3-state Potts model on the centred rectangular lattice, with J₁, J₃, J₄ and J₅

The infinite centred rectangular lattice consists of the integer points (x, y) with x + y even, with metric R² = x² + 2y². Each site has one of 3 colours s, and H = Σ J δ(sᵢ, sⱼ), counting each pair once, with couplings labelled by symmetry class.

class | R² | example | pairs per site
1 | 3 | (0,0) to (1,1) | 2
3 | 8 | (0,0) to (0,2) | 1
4 | 11 | (0,0) to (3,1) | 2
5 | 12 | (0,0) to (2,2) | 2

Bound the ground-state energy per site, E₀, for (J₁, J₃, J₄, J₅) = (−12, 6, 1, 7), (−20, −12, 5, 7), (−4, 3, 2, −2), (5, −5, 2, 4), (3, −1, 2, 3) and (−3, 1, 1, 2).

With spatial averages P = ⟨δ(sᵢ, sⱼ)⟩, the energy per site is E = 2J₁P₁ + J₃P₃ + 2J₄P₄ + 2J₅P₅. An inequality that holds in every state of a small cluster can be averaged over all the cluster's symmetry images. That makes it a linear constraint on these moments in any configuration, periodic or not. Below, a, b, c, … are the values on a cluster's sites, in order, and brackets give the classes of their pairs. Each step adds a constraint that the last optimum violates, and minimizes E again. The steps were picked from a wider search, with the final certificate known.

For (−12, 6, 1, 7), E = −24P₁ + 6P₃ + 2P₄ + 14P₅. Term by term, E ≥ −24 at the moments (P₁, P₃, P₄, P₅) = (1, 0, 0, 0).
On the straight row a (0,0), b (1,1), c (2,2) [ab, bc in class 1; ac in 5], weights 1, −1, 1 give ⟨Σ N²⟩ = 3 − 4P₁ + 2P₅ ≥ 1, or L₁ = 1 − 2P₁ + P₅ ≥ 0. Here N is the total weight of the sites of one colour, and 3 integers with a given sum have the least Σ N² when as equal as possible. It was −1 at the last optimum; now linear programming gives E ≥ −12 at (1/2, 0, 0, 0).
On the 5-site cluster a (0,0), b (2,0), c (1,1), d (3,1), e (0,2) [ac, bc, bd, ce in 1; ab, cd in a further class 2, with R² = 4; ae in 3; ad, de in 4; be in 5], weights 1, 1, −1, 1, 2 give ⟨Σ N²⟩ = 8 − 6P₁ + 4P₃ + 6P₄ + 4P₅ ≥ 4+1+1, or L₂ = 1 − 3P₁ + 2P₃ + 3P₄ + 2P₅ ≥ 0. It was −1/2; now E ≥ −35/3 at (1/2, 0, 1/6, 0).
On a (0,0), b (2,0), c (1,1), d (3,1), e (0,2), with [ab] for δ(a, b), add these lines, whose means follow the arrows:
  −[bc] − 2([ac] + [ce]) → −5P₁
  2[ae] → 2P₃
  [ad] + [de] → 2P₄
  [be] → P₅
  [ab] − [cd] → 0, in class 2
Over 3⁵ states the least sum is −2, so L₃ = 2 − 5P₁ + 2P₃ + 2P₄ + P₅ ≥ 0. It was −1/6; now E ≥ −23/2 at (1/2, 0, 1/4, 0).
On a (1,−1), b (0,0), c (2,0), d (−1,1), e (1,1), f (0,2), add:
  −([ab] + [bd] + [be] + [ce] + [ef]) → −5P₁
  [ae] + [bf] → 2P₃
  [cd] → P₄
  [ad] + [cf] → 2P₅
Over 3⁶ states the least sum is −2, so L₄ = 2 − 5P₁ + 2P₃ + P₄ + 2P₅ ≥ 0. It was −1/4; now E ≥ −11 at (1/2, 0, 1/2, 0).
The certificate is E + 11 = 7L₁ + 2L₄ + 2P₃ + 3P₅, in which no term is negative. From above, a search of periodic cells suggests colour 1 where y ≡ 0, 1 mod 4; otherwise colour 2 (4-site cell). Per cell 4 of 8, 0 of 4, 4 of 8 and 0 of 8 pairs are alike, which matches the optimum, so E₀ = −11.
Relative to the ordering energy (a uniformly random configuration’s energy minus this one’s), −2/3 + 11 = 31/3, the gap went 126%, 9.7%, 6.5%, 4.8%, 0, and dropping one constraint reopens it to 48% (L₁) or 4.8% (L₄). For general couplings the multipliers are −J₁ − 5J₄ on L₁, 2J₄ on L₄, J₃ − 4J₄ on P₃ and J₁ + J₄ + 2J₅ on P₅. Varying J₃ alone, the proof holds for J₃ ≥ 4.

For (−20, −12, 5, 7), E = −40P₁ − 12P₃ + 10P₄ + 14P₅. With L₁ to L₄, E ≥ −38 at (1, 1, 0, 1).
On (1,−1), (0,0), (3,1) [ab in 1; bc in 4; ac in 5], weights −1, 1, 1 give ⟨Σ N²⟩ = 3 − 2P₁ + 2P₄ − 2P₅ ≥ 1, or L₅ = 1 − P₁ + P₄ − P₅ ≥ 0. It was −1; now E ≥ −34 at (2/3, 1, 0, 1/3).
The certificate is E + 34 = 18L₁ + 4L₅ + 12(1 − P₃) + 6P₄. Take colour 1 where x ≡ 0, 1, 2 mod 6; otherwise colour 2 (6-site cell). Per cell 8 of 12, 6 of 6, 0 of 12 and 4 of 12 pairs are alike, which matches the optimum, so E₀ = −34.
Relative to the ordering energy, −28/3 + 34 = 74/3, the gap went 16%, 0, and dropping one constraint reopens it to 41% (L₁) or 16% (L₅). As P₁ = 2/3 − (1/3)L₁ − (1/3)L₅ + (1/3)P₄, any configuration within ε of E₀ has 2/3 − (1/12)ε ≤ P₁ ≤ 2/3 + (1/18)ε.

For (−4, 3, 2, −2), E = −8P₁ + 3P₃ + 4P₄ − 4P₅. With L₁ to L₅, E ≥ −8 at (1, 0, 1, 1).
On (0,0), (1,1), (0,2) [ab, bc in 1; ac in 3], weights 1, −1, 1 give ⟨Σ N²⟩ = 3 − 4P₁ + 2P₃ ≥ 1, or L₆ = 1 − 2P₁ + P₃ ≥ 0. It was −1; now E ≥ −6 at (1/2, 0, 0, 1/2).
The certificate is E + 6 = 4L₅ + 2L₆ + P₃. Take colour 1 where x − y ≡ 0 mod 3; colour 2 for 1; otherwise colour 3 (3-site cell). Per cell 3 of 6, 0 of 3, 0 of 6 and 3 of 6 pairs are alike, which matches the optimum, so E₀ = −6.
Relative to the ordering energy, −5/3 + 6 = 13/3, the gap went 46%, 0, and dropping one constraint reopens it to 69% (L₅) or 46% (L₆). The simpler choice of colour 1 everywhere has moments (1, 1, 1, 1), so the certificate's nonzero term is P₃ = 1, and it lies 1 above the lower bound.

For (5, −5, 2, 4), E = 10P₁ − 5P₃ + 4P₄ + 8P₅. With L₁ to L₆, E ≥ −5 at (0, 1, 0, 0).
On a (0,0), b (2,0), c (−1,1), d (1,1), e (0,2) [ac, ad, bd, ce, de in 1; ab, cd in 2; ae in 3; bc in 4; be in 5], weights −1, 1, 1, 1, 2 give ⟨Σ N²⟩ = 8 + 6P₁ − 4P₃ + 2P₄ + 4P₅ ≥ 4+1+1, or L₇ = 1 + 3P₁ − 2P₃ + P₄ + 2P₅ ≥ 0. It was −1; now E ≥ −5/2 at (0, 1/2, 0, 0).
On a (0,0), b (2,0), c (−1,1), d (1,1), e (0,2), f (1,3) [ac, ad, bd, ce, de, ef in 1; ab, cd in 2; ae, df in 3; bc in 4; be, cf in 5; af, bf in a further class 7, with R² = 19], weights −1, 1, 1, 1, 2, 1 give ⟨Σ N²⟩ = 9 + 10P₁ − 2P₃ + 2P₄ + 6P₅ ≥ 4+4+1, or L₈ = 5P₁ − P₃ + P₄ + 3P₅ ≥ 0. It was −1/2; now E ≥ −15/7 at (1/7, 5/7, 0, 0).
On a (0,0), b (2,0), c (−1,1), d (1,1), e (0,2), add:
  [bd] + [ce] + [de] → 3P₁
  −[ae] → −P₃
  [bc] → P₄
  2[be] → 2P₅
  [cd] − [ab] → 0, in class 2
Over 3⁵ states the least sum is 0, so L₉ = 3P₁ − P₃ + P₄ + 2P₅ ≥ 0. It was −2/7; now E ≥ −5/3 at (1/3, 1, 0, 0).
The certificate is E + 5/3 = (10/3)L₉ + (5/3)(1 − P₃) + (2/3)P₄ + (4/3)P₅. Take colour 1 where x ≡ 0, 1, 5 mod 9; colour 2 for 3, 4, 8; otherwise colour 3 (9-site cell). Per cell 6 of 18, 9 of 9, 0 of 18 and 0 of 18 pairs are alike, which matches the optimum, so E₀ = −5/3.
Relative to the ordering energy, 17/3 + 5/3 = 22/3, the gap went 45%, 11%, 6.5%, 0, and dropping one constraint reopens it to 6.5% (L₉). For general couplings the multipliers are 2J₁/3 on L₉, (−2J₁ − 3J₃)/3 on (1 − P₃), (6J₄ − 2J₁)/3 on P₄ and (6J₅ − 4J₁)/3 on P₅. Varying J₅ alone, the proof holds for J₅ ≥ 10/3. Below 10/3 the structure is beaten by colour 1 where x ≡ 0 mod 4; colour 2 for 2; otherwise colour 3 (4-site cell), with moments (0, 1, 0, 1/2).

For (3, −1, 2, 3), E = 6P₁ − P₃ + 4P₄ + 6P₅. With L₁ to L₉, E ≥ 0 at (0, 0, 0, 0).
The certificate is E = L₉ + 3P₁ + 3P₄ + 4P₅. Take colour 1 where y ≡ 0 mod 3; colour 2 for 1; otherwise colour 3 (3-site cell). Per cell 0 of 6, 0 of 3, 0 of 6 and 0 of 6 pairs are alike, which matches the optimum, so E₀ = 0.
As P₃ = −L₉ + 3P₁ + P₄ + 2P₅, and P₃ ≥ 0 always, any configuration within ε of E₀ has 0 ≤ P₃ ≤ ε.

For (−3, 1, 1, 2), E = −6P₁ + P₃ + 2P₄ + 4P₅. With L₁ to L₉, E ≥ −11/4 at (1/2, 1/4, 0, 0).
On a (0,−2), b (2,−2), c (−1,−1), d (1,−1), e (3,−1), f (0,0), g (2,0), k (−1,1), l (1,1), m (3,1), o (0,2), p (2,2), add:
  [ac] + [be] + [ko] + [mp] − 2([ad] + [bd] + [df] + [dg] + [fl] + [gl] + [lo] + [lp]) → −12P₁
  [af] + [bg] + [fo] + [gp] → 4P₃
  2([cg] + [ef] + [fm] + [gk]) + [ae] + [bc] + [kp] + [mo] → 12P₄
  3([ag] + [bf] + [fp] + [go]) + [cl] + [dk] + [dm] + [el] → 16P₅
  2([ab] + [op]) − ([cd] + [de] + [kl] + [lm]) → 0, in class 2
Over 3¹² states the least sum is −4, so L₁₀ = 1 − 3P₁ + P₃ + 3P₄ + 4P₅ ≥ 0. It was −1/4; now E ≥ −55/21 at (11/21, 5/21, 1/21, 1/21).
On a (0,0), b (1,1), c (3,1), d (0,2) [ab, bd in 1; bc in 2; ad in 3; ac, cd in 4], weights 1, −1, 1, 1 give ⟨Σ N²⟩ = 4 − 4P₁ + 2P₃ + 4P₄ − 2P₂ ≥ 1+1, or 1 − 2P₁ + P₃ + 2P₄ − P₂ ≥ 0. On a (0,0), b (3,1), c (5,1), d (0,2) [bc in 2; ad in 3; ab, bd in 4; ac, cd in a further class 9′, with R² = 27], weights 1, 1, −1, 1 give ⟨Σ N²⟩ = 4 + 2P₃ + 4P₄ − 2P₂ − 4P₉′ ≥ 1+1, or 1 + P₃ + 2P₄ − P₂ − 2P₉′ ≥ 0. On the parallelogram a (1,−1), b (−2,0), c (3,1), d (0,2) [ab, cd in 4; ac, bd in 5; ad in 7; bc in 9′], unit weights give ⟨Σ N²⟩ = 4 + 4P₄ + 4P₅ + 2P₇ + 2P₉′ ≥ 4+1+1, or −1 + 2P₄ + 2P₅ + P₇ + P₉′ ≥ 0. On a (1,−1), b (0,0), c (2,0), d (1,1), e (0,2), f (2,2) [ab, ac, bd, cd, de, df in 1; bc, ef in 2; ad, be, cf in 3; bf, ce in 5; ae, af in 7], weights −1, 1, 1, −1, 1, 1 give ⟨Σ N²⟩ = 6 − 12P₁ + 6P₃ + 4P₅ + 4P₂ − 4P₇ ≥ 1+1, or 2 − 6P₁ + 3P₃ + 2P₅ + 2P₂ − 2P₇ ≥ 0. Adding these four with weights 1, 1, 2 and 1 cancels P₂, P₇ and P₉′ and leaves L₁₁ = 2 − 8P₁ + 5P₃ + 8P₄ + 6P₅ ≥ 0. It was −1/3; now E ≥ −18/7 at (11/21, 8/21, 0, 1/21).
The certificate is E + 18/7 = 2L₁ + (2/7)L₁₀ + (1/7)L₁₁. Take colour 1 at (−2,0), (0,0), (−1,1), (5,1); colour 2 at (1,1), (0,2), (2,2), (1,3); otherwise colour 3, with periods (0,4), (6,2) (12-site cell). Per cell 12 of 24, 6 of 12, 0 of 24 and 0 of 24 pairs are alike, and the moments are (1/2, 1/2, 0, 0), so −18/7 ≤ E₀ ≤ −5/2. The gap, (1/7)·(1/2) = 1/14, comes from L₁₁ = 1/2. The search did not close it.
Relative to the ordering energy, 1/3 + 5/2 = 17/6, the gap went 8.8%, 4.2%, 2.5%, and dropping one constraint widens it to 41% (L₁), 3.5% (L₁₀) or 4.2% (L₁₁). The simpler choice of colour 1 where x ≡ 0, 1 mod 6; colour 2 for 2, 3; otherwise colour 3 (6-site cell) has moments (1/2, 1, 0, 0), so the certificate's nonzero terms are L₁₀ = 1/2 and L₁₁ = 3, and it lies (2/7)·(1/2) + (1/7)·3 = 4/7 above the lower bound.

The searches whose results were kept took 0.8 s.